Vibrational levels v = 0 to 6 of ¹⁰B¹²⁷I

The ¹Σ⁺ state of ¹⁰B¹²⁷I, not rotating, is modelled in cm⁻¹ on the whole line by

H = −3.56 d²/dx² + V, V = 25640y² − 200y³ + 2600y⁴ + 2200y⁵ + 1300y⁶, y = 1 − e⁻ˣ < 1.

Here x = 1.4(r − 2.141) for a bond length r in Å, and the reduced mass 9.2807 u gives the kinetic coefficient K = 3.56. V was fitted to CCSD(T)/def2-TZVPP energies from 1.88 to 2.58 Å (rms error 0.4 cm⁻¹ about its unrounded minimum) and made to keep a single well outside that range; the rounded numbers define H.

Enclose the eigenvalues E₀ < … < E₆. Could a single Morse curve have these 7 levels? All claims are about this model, not about experiment.

Bounds, including derived ones and any figure marked "at least", are rounded outwards (lower ones down, upper ones up). Unless stated otherwise, widths and differences come from the printed numbers.

A lower bound on E₆ from a trial function needs one on E₇ first. The Morse curve M = 26000y² − 14 lies under V, since V − M ≈ 14 − 360y² − 200y³ + 2600y⁴ + 2200y⁵ + 1300y⁶ is never negative for y ≤ 1 (Sturm's theorem). Its levels, 608.4735(v + ½) − 3.56(v + ½)² − 14, are lower bounds by the min–max principle: E₀ ≥ 289.3, E₁ ≥ 890.7, E₂ ≥ 1484.9, E₃ ≥ 2072.0, E₄ ≥ 2652.0, E₅ ≥ 3224.9, E₆ ≥ 3790.6 and E₇ ≥ 4349.3.

As trial functions take φ_v = exp(−(85 − v)x − 85.5e⁻ˣ) L_v^(170 − 2v)(171e⁻ˣ), with L a Laguerre polynomial. They are the eigenfunctions of a Morse curve close to 26024y², and their mean energies ε and variances σ² are rational. Kato's inequalities, ε − σ²/(β − ε) ≤ E_v ≤ ε + σ²/(ε − α) for E_(v−1) ≤ α < ε < β ≤ E_(v+1), pass each level's best bound so far to its neighbour. Going down, the first step is 3801.3335 − 75.602/(4349.3 − 3801.3335) for E₆. Going up from E₀ ≤ 301.503, the first step is 899.6670 + 12.27/598.164 for E₁.

v | ε | σ² | lower | upper
0 | 301.5021 | 6.021 | 301.492 | 301.503
1 | 899.6670 | 12.27 | 899.646 | 899.688
2 | 1491.8020 | 21.26 | 1491.765 | 1491.838
3 | 2077.9738 | 25.79 | 2077.929 | 2078.018
4 | 2658.2461 | 26.97 | 2658.199 | 2658.293
5 | 3232.6799 | 36.01 | 3232.616 | 3232.743
6 | 3801.3335 | 75.602 | 3801.195 | 3801.467

Lehmann's method uses all functions at once: if (H − λ)(H − 4349.3) is negative on a j-dimensional space, at least j levels lie between λ and 4349.3, and as at most 7 lie below that, E_(7−j) > λ. Take exp(−(79 + k)x − 85.5e⁻ˣ) for k = 0, …, N − 1, which span φ₀ to φ₆ at N = 7. With Ritz values from above, the widths for some of the levels, in parts per million of the fundamental (598.2 cm⁻¹), are as follows. The first row is the table above, and the others are taken before rounding. Only the first row's time includes optimizing the exponents.

functions | E₀ | E₁ | E₃ | E₄ | E₅ | E₆ | time
one each | 18 | 70 | 150 | 160 | 210 | 450 | 700 ms
N = 7 | <0.001 | 0.023 | 2.6 | 15 | 41 | 210 | 7 ms
N = 11 | <0.001 | <0.001 | <0.001 | 0.0013 | 0.0074 | 24 | 10 ms
N = 15 | <0.001 | <0.001 | <0.001 | <0.001 | <0.001 | 0.0022 | 10 ms

For v = 3 and 4, ε is provably below E_v (by up to 0.0022), so the mean alone would have been a false upper bound. The best of these enclosures for ¹⁰B¹²⁷I, rounded outwards, are:

v | E_v | E_v − 2E_(v−1) + E_(v−2)
0 | [301.49701, 301.49702] | –
1 | [899.65690, 899.65691] | –
2 | [1491.79576, 1491.79577] | [−6.02105, −6.02101]
3 | [2077.97426, 2077.97427] | [−5.96038, −5.96034]
4 | [2658.24830, 2658.24831] | [−5.90448, −5.90444]
5 | [3232.66922, 3232.66923] | [−5.85314, −5.85310]
6 | [3801.28406, 3801.28407] | [−5.80610, −5.80606]

A Morse spectrum has equal second differences, so these levels are not one. Extrapolating it from the lowest three gives 15E₂ − 24E₁ + 10E₀ for v = 6. That lies in [3800.14066, 3800.14115], and is too low by at least 1.1 cm⁻¹.

Gaps and ratios use the printed bounds unless stated. Intermediate decimals and uncertified values are each rounded from full precision.